Electron capture from B⁴⁺ (n = 3) into Na¹⁰⁺ (n = 6)

An electron in ℝ³ has H = −½Δ − 11/r_A − 5/r_B in atomic units, with A and B fixed R apart. In ξ = (r_A+r_B)/R and η = (r_B−r_A)/R, the level 8kσ of NaB¹⁵⁺ has axial angular momentum m = 0, no node in ξ and 7 nodes in η, and 9lσ has one more in η (the names are those of the united atom). How close do their energies E come for 15 ≤ R ≤ 25?

Bounds are rounded outwards (lower ones down, upper ones up). Percentages and the tables' bounds on the gap come from the printed numbers.

A's n = 6 parabolic state with n₁ = 0, n₂ = 5 has E ≈ −121/72 − 5/R − 225/(11R²) − 85.54/R³, and B's n = 3 state with n₂ = 2 has E ≈ −25/18 − 11/R − 99/(5R²) − 792/(25R³). To order 1/R these uncertified curves meet at 6/(7/24) = 20.6, and with all their terms at 20.0. Their combinations have 5 + 2 = 7 or 8 nodes in η.

With E = −2p²/R², 2r_Ar_B(H−E) is the sum of X = −∂(ξ²−1)∂ + p²(ξ²−1) − 16Rξ on ξ > 1 and Y = −∂(1−η²)∂ + p²(1−η²) − 6Rη on |η| < 1. Both levels use X's lowest eigenvalue α, with Y's eighth or ninth β. Those never coincide, so 8kσ and 9lσ can't cross. As α + β grows with p and vanishes at a level, the level is above a trial energy exactly when α + β > 0 there. On Laguerre and Legendre series, X and Y are diagonal plus a sum of squares. Dropping the squares beyond a cut gives exact floors under α and β, and zeroing the coefficients beyond it gives ceilings.
At R = 19.829 and p = 19.829, 8kσ has α ≤ −285.3372 and β ≤ 285.3367, so α + β ≤ −0.0005, and 9lσ has α ≥ −285.3373 and β ≥ 285.3377, so α + β ≥ 0.0004. In Y, 393.2(1−η²) − 119.0η crests at η = −0.15 with the value 402.2, 116.9 above 8kσ's β ≈ 285.3, so the electron has to tunnel from B to A.

At 19.829, cuts at N Laguerre and L Legendre terms give:
N | L | 8kσ | 9lσ | apart by at least | time
2 | 20 | [−2.12, −1.99] | [−2.02, −1.94] | overlap | 10 ms
2 | 23 | [−2.026, −1.999] | [−2.011, −1.995] | overlap | 10 ms
3 | 26 | [−2.00044, −2.00000] | [−2.00004, −1.99990] | overlap | 10 ms
3 | 29 | [−2.000039, −2.000005] | [−2.000023, −1.999993] | overlap | 10 ms
4 | 29 | [−2.0000093, −2.0000068] | [−1.9999963, −1.9999941] | 0.0000105 | 10 ms
4 | 32 | [−2.0000073, −2.0000071] | [−1.9999947, −1.9999945] | 0.0000124 | 10 ms

From 15 to 25 the two trade places. The last column has each one's probability (uncertified) of being on B's side of the crest in Y's potential.
R | 8kσ | 9lσ | gap ≤ | on B
15 | [−2.227, −2.226] | [−2.147, −2.146] | 0.081 | >0.99, <0.01
19.827 | [−2.000071, −2.000070] | [−2.000041, −2.000040] | 3.1×10⁻⁵ | 0.95, 0.05
19.828 | [−2.000038, −2.000037] | [−2.000019, −2.000018] | 2.0×10⁻⁵ | 0.87, 0.13
19.829 | [−2.00000718, −2.00000717] | [−1.99999453, −1.99999452] | 1.27×10⁻⁵ | 0.52, 0.48
19.83 | [−1.999983, −1.999982] | [−1.999965, −1.999964] | 1.9×10⁻⁵ | 0.14, 0.86
19.832 | [−1.999940, −1.999939] | [−1.999898, −1.999897] | 4.3×10⁻⁵ | 0.02, 0.98
25 | [−1.921, −1.920] | [−1.864, −1.863] | 0.058 | <0.01, >0.99

A table says nothing between its rows, but the product RE falls as R grows, by the virial theorem. So on a stretch [x, y] the gap is at least (y × 9lσ's floor at y − x × 8kσ's ceiling at x)/y. For instance,
on [24.31, 25], (24.31×1.928 − 25×1.864)/25 ≥ 0.0107;
on [23.71, 24.31], (23.71×1.936 − 24.31×1.878)/24.31 ≥ 0.0102;
on [23.19, 23.71], (23.19×1.943 − 23.71×1.892)/23.71 ≥ 0.00838;
on [19.829004, 19.829054], (19.829004×2.000007 − 19.829054×1.9999931)/19.829054 ≥ 8.85×10⁻⁶;
on [19.828954, 19.829004], (19.828954×2.0000084 − 19.829004×1.9999945)/19.829004 ≥ 8.85×10⁻⁶;
on [19.828903, 19.828954], (19.828903×2.0000098 − 19.828954×1.9999958)/19.828954 ≥ 8.85×10⁻⁶;
on [15.59, 16.17], (15.59×2.19 − 16.17×2.1)/16.17 ≥ 0.0114;
on [15, 15.59], (15×2.226 − 15.59×2.122)/15.59 ≥ 0.0197.
154 stretches prove a gap of at least 8.00×10⁻⁶, 212 stretches (4.3 s) prove 1.15×10⁻⁵, and 334 stretches (6.0 s) prove 1.24×10⁻⁵. So the least gap is in [1.24×10⁻⁵, 1.27×10⁻⁵], which fixes it to 2.4%; its top end is 0.00091% of B⁴⁺'s n = 3 binding energy.

The slopes of the two series differ by 6/R² − 1.31/R³ − 162/R⁴ = 0.0141 at R = 19.8. With that, Landau–Zener theory (no bound) gives even odds of capture in one passage at the radial speed π(1.27×10⁻⁵)²/(2 ln 2 × 0.0141) = 2.6×10⁻⁸.